Bounds from the relative motion of a pair: 6 spin-polarized electrons in a 3D trap at coupling 1

In the 3D continuum and in oscillator units, 6 spin-polarized electrons have H = Σ (pᵢ² + rᵢ²)/2 + Σ 1/rᵢⱼ, with 15 pairs. Bound the lowest energy E.

Final and intermediate bounds are rounded outwards (lower ones down, upper ones up), with their coefficients rounded in the safe direction. Gaps come from the printed bounds.

1. Hall and Post's identity. Σ pᵢ² = ((Σ pᵢ)² + Σ (pᵢ − pⱼ)²)/6, and the same holds for positions. So H is the centre of mass, at 3/2, plus 1/3 of a sum over pairs of h = −∇² + r²/4 + 3/r. All 15 pairs are odd in r.

2. The pair. If φu > 0 and Q = r(h − ε)(φu)/φ ≥ 0, then h ≥ ε at that angular momentum, by Barta's inequality. The polynomial u is the series solution of Q = 0, cut off and rounded down.
Odd pairs are lowest at ℓ = 1.
ε = 3.92, φ = r·exp(−0.235r²): Q = −ru″ − (4 − 0.94r²)u′ + (3 − 1.57r + 0.0291r³)u.
Then u = 1 + 0.75r gives Q ≥ 0.68r − 0.473r² + 0.0291r³ + 0.0218r⁴ ≥ r(r − 2.29)²(0.1289 + 0.0218r), term by term.
Hence E ≥ 3/2 + 5·3.92 = 21.1.

3. A tangent instead. 1/r is convex in r², so 1/r ≥ 3/(2d) − r²/(2d³) for any d > 0, which leaves a solvable oscillator. The sum of rᵢⱼ² is the particle number times the sum of squared distances from the centre of mass, so only the relative modes soften, to a frequency Ω. Here Ω² = 1 − 6/d³ and the constant is 22.5/d. Filling shells, the relative modes give at least (29/2)Ω. At and near the optimized d:
d = 2.4: Ω = √(1 − 6/2.4³) ≥ 0.7523 and E ≥ 3/2 + (29/2)·0.7523 + 22.5/2.4 ≥ 21.783
d = 2.65: Ω = √(1 − 6/2.65³) ≥ 0.8231 and E ≥ 3/2 + (29/2)·0.8231 + 22.5/2.65 ≥ 21.925
d = 3.3: Ω = √(1 − 6/3.3³) ≥ 0.9127 and E ≥ 3/2 + (29/2)·0.9127 + 22.5/3.3 ≥ 21.552

4. A trial state. Fill the unit oscillator's orbitals, labelled by Cartesian quanta: (0,0,0) (1,0,0) (0,1,0) (0,0,1) (1,1,0) (1,0,1) for all spins parallel. The pair distribution follows from the form factors ⟨a|e^(ik·r)|b⟩, quoted without e^(−x/2), where x = k²/2. Each mode contributes the Laguerre polynomial Lₙ(y) on the diagonal, and the squared modulus (m!/n!)y^(n−m)[Lₘ^(n−m)(y)]² between m < n quanta, with y half the square of that component of k.
Averaged over directions, the square of the diagonal form factors' sum is 36 − 28x + 107x²/15 − 68x³/105 + 8x⁴/315.
Exchange removes the sum of all squared moduli, 6 + 5x²/3 + 8x⁴/315.
Halving the rest, Σ⟨e^(ik·rᵢⱼ)⟩ = (15 − 14x + 41x²/15 − 34x³/105)e^(−x). By Fourier transformation, xʲe^(−x) adds to ⟨rˢ⟩ the Gaussian's value times (−s/2)(1 − s/2)…(j − 1 − s/2).
In Σ⟨1/rᵢⱼ⟩ the powers of x count as 1, 1/2, 3/4, 15/8 times √(2/π), which gives (15 − 7 + 2.05 − 17/28)·√(2/π) ≤ 7.5344.
No particle can lose a quantum, so the centre of mass is in its ground state, and the relative motion has the oscillator energy 7 + 15/2 = 29/2, half of it kinetic.

5. The upper bound. Stretching only the relative coordinates by t gives ⟨H⟩ ≤ 3/2 + 29/(4t²) + 29t²/4 + 7.5344/t. At t = 1.12, E ≤ 23.102.

Result: 21.925 ≤ E ≤ 23.102. Relative to the trial energy's rise above the free level, 23.102 − 16 = 7.102, the gaps are 28.2% (last polynomial) and 16.6% (tangent). The pair's numerical solution, which guided each ε, would raise 21.1 to 21.297 (uncertified).

Second case. 6 spin-polarized electrons have H = Σ (pᵢ² + rᵢ²)/2 + Σ 1.7/rᵢⱼ, with 15 pairs.

1. Hall and Post's identity. Σ pᵢ² = ((Σ pᵢ)² + Σ (pᵢ − pⱼ)²)/6, and the same holds for positions. So H is the centre of mass, at 3/2, plus 1/3 of a sum over pairs of h = −∇² + r²/4 + 5.1/r. All 15 pairs are odd in r.

2. The pair.
Odd pairs are lowest at ℓ = 1.
ε = 4.74, φ = r·exp(−0.21r²): Q = −ru″ − (4 − 0.84r²)u′ + (5.1 − 2.64r + 0.0736r³)u.
Then u = 1 + 1.27r gives Q ≥ 0.02 + 3.837r − 2.286r² + 0.0736r³ + 0.09347r⁴ ≥ r(r − 2.61)²(0.5615 + 0.09347r), term by term.
ε = 4.847, φ = r·exp(−0.245r²): Q = −ru″ − (4 − 0.98r²)u′ + (5.1 − 2.397r + 0.0099r³)u.
Then u = 1 + 1.275r + 0.4105r² gives Q ≥ 0.0005r + 0.28687r² − 0.16949r³ + 0.012622r⁴ + 0.0040639r⁵ ≥ r²(r − 2.835)²(0.035664 + 0.0040639r), term by term.
The first polynomial gives E ≥ 3/2 + 5·4.74 = 25.2, and the last E ≥ 3/2 + 5·4.847 = 25.735.

3. A tangent instead. Here Ω² = 1 − 10.2/d³ and the constant is 38.25/d. Filling shells, the relative modes give at least (29/2)Ω. At and near the optimized d:
d = 2.5: Ω = √(1 − 10.2/2.5³) ≥ 0.5892 and E ≥ 3/2 + (29/2)·0.5892 + 38.25/2.5 ≥ 25.343
d = 2.8: Ω = √(1 − 10.2/2.8³) ≥ 0.7316 and E ≥ 3/2 + (29/2)·0.7316 + 38.25/2.8 ≥ 25.768
d = 3.5: Ω = √(1 − 10.2/3.5³) ≥ 0.8729 and E ≥ 3/2 + (29/2)·0.8729 + 38.25/3.5 ≥ 25.085

4. A trial state. As in the last case.

5. The upper bound. Stretching only the relative coordinates by t gives ⟨H⟩ ≤ 3/2 + 29/(4t²) + 29t²/4 + 12.809/t. At t = 1.2, E ≤ 27.649.

Result: 25.768 ≤ E ≤ 27.649. Relative to the trial energy's rise above the free level, 27.649 − 16 = 11.649, the gaps are 21.0% (first polynomial), 16.4% (last polynomial) and 16.1% (tangent). The pair's numerical solution would raise 25.735 to 25.782 (uncertified).

Third case. 6 spin-polarized electrons have H = Σ (pᵢ² + rᵢ²)/2 + Σ 2.3/rᵢⱼ, with 15 pairs.

1. Hall and Post's identity. Σ pᵢ² = ((Σ pᵢ)² + Σ (pᵢ − pⱼ)²)/6, and the same holds for positions. So H is the centre of mass, at 3/2, plus 1/3 of a sum over pairs of h = −∇² + r²/4 + 6.9/r. All 15 pairs are odd in r.

2. The pair.
Odd pairs are lowest at ℓ = 1.
ε = 5.37, φ = r·exp(−0.185r²): Q = −ru″ − (4 − 0.74r²)u′ + (6.9 − 3.52r + 0.1131r³)u.
Then u = 1 + 1.7r gives Q ≥ 0.1 + 8.21r − 4.73r² + 0.113r³ + 0.192r⁴ ≥ r(r − 2.68)²(1.142 + 0.192r), term by term.
ε = 5.52, φ = r·exp(−0.23r²): Q = −ru″ − (4 − 0.92r²)u′ + (6.9 − 3.22r + 0.0384r³)u.
Then u = 1 + 1.72r + 0.864r² gives Q ≥ 0.02 + 0.008r + 2.005r² − 1.154r³ + 0.06604r⁴ + 0.03317r⁵ ≥ r²(r − 2.81)²(0.2524 + 0.03317r), term by term.
The first polynomial gives E ≥ 3/2 + 5·5.37 = 28.35, and the last E ≥ 3/2 + 5·5.52 = 29.1.

3. A tangent instead. Here Ω² = 1 − 13.8/d³ and the constant is 51.75/d. Filling shells, the relative modes give at least (29/2)Ω. At and near the optimized d:
d = 2.6: Ω = √(1 − 13.8/2.6³) ≥ 0.4635 and E ≥ 3/2 + (29/2)·0.4635 + 51.75/2.6 ≥ 28.12
d = 3: Ω = √(1 − 13.8/3³) ≥ 0.6992 and E ≥ 3/2 + (29/2)·0.6992 + 51.75/3 ≥ 28.88
d = 3.7: Ω = √(1 − 13.8/3.7³) ≥ 0.8529 and E ≥ 3/2 + (29/2)·0.8529 + 51.75/3.7 ≥ 27.85

4. A trial state. As in the last case.

5. The upper bound. Stretching only the relative coordinates by t gives ⟨H⟩ ≤ 3/2 + 29/(4t²) + 29t²/4 + 17.330/t. At t = 1.26, E ≤ 31.34.

Result: 29.1 ≤ E ≤ 31.34. Relative to the trial energy's rise above the free level, 31.34 − 16 = 15.34, the gaps are 19.5% (first polynomial), 14.6% (last polynomial) and 16.0% (tangent). The pair's numerical solution would raise 29.1 to 29.34 (uncertified).